Two qubits with antisymmetric exchange, and two modes with rotating-wave coupling

With Pauli matrices X, Y, Z and untruncated oscillators a and b, in units of a's quantum,
H = 0.25(Z₁ + Z₂) − 0.25(X₁Z₂ − Z₁X₂) + a†a + 1.5b†b + [(0.5X₁ − 0.5iY₁ + 0.25X₂ − 0.25iY₂)a† + h.c.] + [(0.5X₁ − 0.5iY₁)b† + h.c.].
Bound the ground energy E from below, by sums of squares and by constraints on the ground state's moments.

Bounds are rounded outwards (lower ones down, upper ones up). Gaps and percentages come from the printed numbers.

H is real. A Ritz state with up to 4 quanta gives E ≤ −1.26511542, which is S ≈ 0.558 below the uncoupled level at −0.707. Dropping the squares A†A with A = 0.5X₁ − 0.5iY₁ + 0.25X₂ − 0.25iY₂ + a and 1.5A†A with A = (1/3)X₁ − (1/3)iY₁ + b leaves −23/24 − (7/12)Z₁ + 0.125Z₂ − 0.25(X₁X₂ + X₁Z₂ + Y₁Y₂ − Z₁X₂), so E ≥ −1.9104, a gap of 1.2 S.

Any other squares A†A may be dropped too, if what remains acts on the qubits alone. Letting A combine a, a†, b, b† and qubit operators of the same symmetry gives −1.4355, closing 74% of that gap. Further terms in A, the best pair first, with the runners-up in brackets:
Z₁a and Z₁a†: −1.3080, 93% closed (in their place, the pair with Z₁b would reach about −1.3488 and that with Z₁Z₂a −1.3595).
Z₁b and Z₁b†: −1.2694, 99% closed (in their place, the pair with Z₁X₂b would reach about −1.2884 and that with Z₁Z₂b −1.2922).
X₁Z₂a and X₁Z₂a†: −1.2668, 99.7% closed (in their place, the pair with iY₁Z₂a would reach about −1.2668 and that with X₁a −1.2670).

Pruned and rounded, such a certificate is H = R + Σ Qᵢⱼvᵢ†vⱼ, with Q positive semidefinite and given by its lower triangle:
v = (X₁, iY₁, Z₁X₂, iZ₁Y₂, a, a†, b, b†, Z₁a, Z₁a†),
Q = [0.343; −0.07, 0.399; −0.122, 0.007, 0.163; 0.123, −0.037, −0.121, 0.098; 0.076, −0.118, 0.024, 0.016, 0.258; 0.06, 0.089, −0.024, 0.016, −0.027, 0.039; 0.422, −0.397, 0.035, 0.025, −0.045, 0.017, 1.445; 0.078, 0.103, −0.035, 0.025, −0.017, 0.045, 0, 0.055; −0.215, 0.241, 0.282, −0.228, −0.051, 0.021, −0.061, 0.009, 0.634; 0.078, 0.123, −0.032, 0.022, −0.021, 0.051, −0.009, 0.061, 0.027, 0.069].
Expanding reproduces H's terms with oscillators, for example:
X₁a: 0.076 + 0.06 + 0.241 + 0.123 = 0.5
iY₁a: 0.215 + 0.078 + 0.118 + 0.089 = 0.5
X₂a: 0.282 − 0.032 = 0.25
iY₂a: 0.228 + 0.022 = 0.25
X₁b: 0.422 + 0.078 = 0.5
iY₁b: 0.397 + 0.103 = 0.5
a†a: 0.258 + 0.039 + 0.634 + 0.069 = 1
b†b: 1.445 + 0.055 = 1.5
Z₁X₂a: 0.024 − 0.024 = 0
iZ₁Y₂a: −0.016 + 0.016 = 0
What remains is R = −1.166 + 0.008(Z₁ + Z₂) − 0.014X₁X₂ − 0.25(X₁Z₂ − Z₁X₂) − 0.246Y₁Y₂, whose lowest eigenvalue gives E ≥ −1.426. This short version closes 75% of the first gap.

Allowing every A that is linear in the oscillators is the same as minimizing ⟨H⟩ over moments of degree 2 with all ⟨A†A⟩ ≥ 0, and gives −1.26511563. An eigenstate also has ⟨[H, O]⟩ = 0.
A ground state has ⟨O†[H, O]⟩ ≥ 0 as well, since O cannot lower its energy. The cases that limit the fourth moments are
O = a²: ⟨X₁a†²a − iY₁a†²a + 0.5X₂a†²a − 0.5iY₂a†²a + 2a†²a²⟩ ≤ 0.
O = ab: ⟨0.5(X₁a†b†a + X₁a†b†b) − 0.5i(Y₁a†b†a + Y₁a†b†b) + 0.25X₂a†b†b − 0.25iY₂a†b†b + 2.5a†b†ab⟩ ≤ 0.
O = b²: ⟨X₁b†²b − iY₁b†²b + 3b†²b²⟩ ≤ 0.

In the table O runs over the products whose commutator fits the degree, and ⟨Oᵢ†[H, Oⱼ]⟩ is a positive matrix. A row keeps the bound from a subset of its constraints if that came out higher.
constraints | moments | lower bound | gap/S | time
degree 2: squares | 125 | −1.26511563 | 3.8e-7 | 30 ms
and [H, O] | 125 | −1.26511559 | 3.0e-7 | 30 ms
and O†[H, O] | 125 | −1.26511559 | 3.0e-7 | 80 ms
degree 4: squares alone | 571 | −1.26511563 | 3.8e-7 | 0.6 s
and O†[H, O] for O = a², ab, b² | 571 | −1.26511545 | 5.4e-8 | 0.8 s
and [H, O] | 571 | −1.26511544 | 3.6e-8 | 1 s
and O†[H, O] | 571 | −1.26511544* | 3.6e-8 | 4 s
*Proved, but the solver was too inaccurate to tell whether these constraints give more.
Squares of degree 4 alone gain nothing, as their quartic terms cannot cancel. The solver's residuals are bounded with the ground state's ‖aᵏψ‖ ≤ 1.5ᵏ and ‖bᵏψ‖ ≤ (2/3)ᵏ, which follow from taking those powers for O. Maximizing ⟨H⟩ under the last row's constraints gives E ≤ −1.2651076 with no trial state.

With ⟨H⟩ held below the Ritz bound, the sixth row encloses these moments of the equal mixture of ground states:
moment | first row's optimum (uncertified) | proved
⟨Z₁⟩ | 0.242 | [0.2424, 0.2425]
⟨Z₂⟩ | −0.689 | [−0.6890, −0.6889]
⟨X₁Z₂⟩ | 0.517 | [0.5171, 0.5172]
⟨Z₁X₂⟩ | −0.218 | [−0.2182, −0.2181]
⟨X₁a⟩ | −0.493 | [−0.4934, −0.4933]
⟨iY₁a⟩ | −0.327 | [−0.3273, −0.3272]
⟨X₂a⟩ | −0.230 | [−0.2299, −0.2298]
⟨iY₂a⟩ | −0.149 | [−0.1492, −0.1491]
⟨X₁b⟩ | −0.294 | [−0.2938, −0.2937]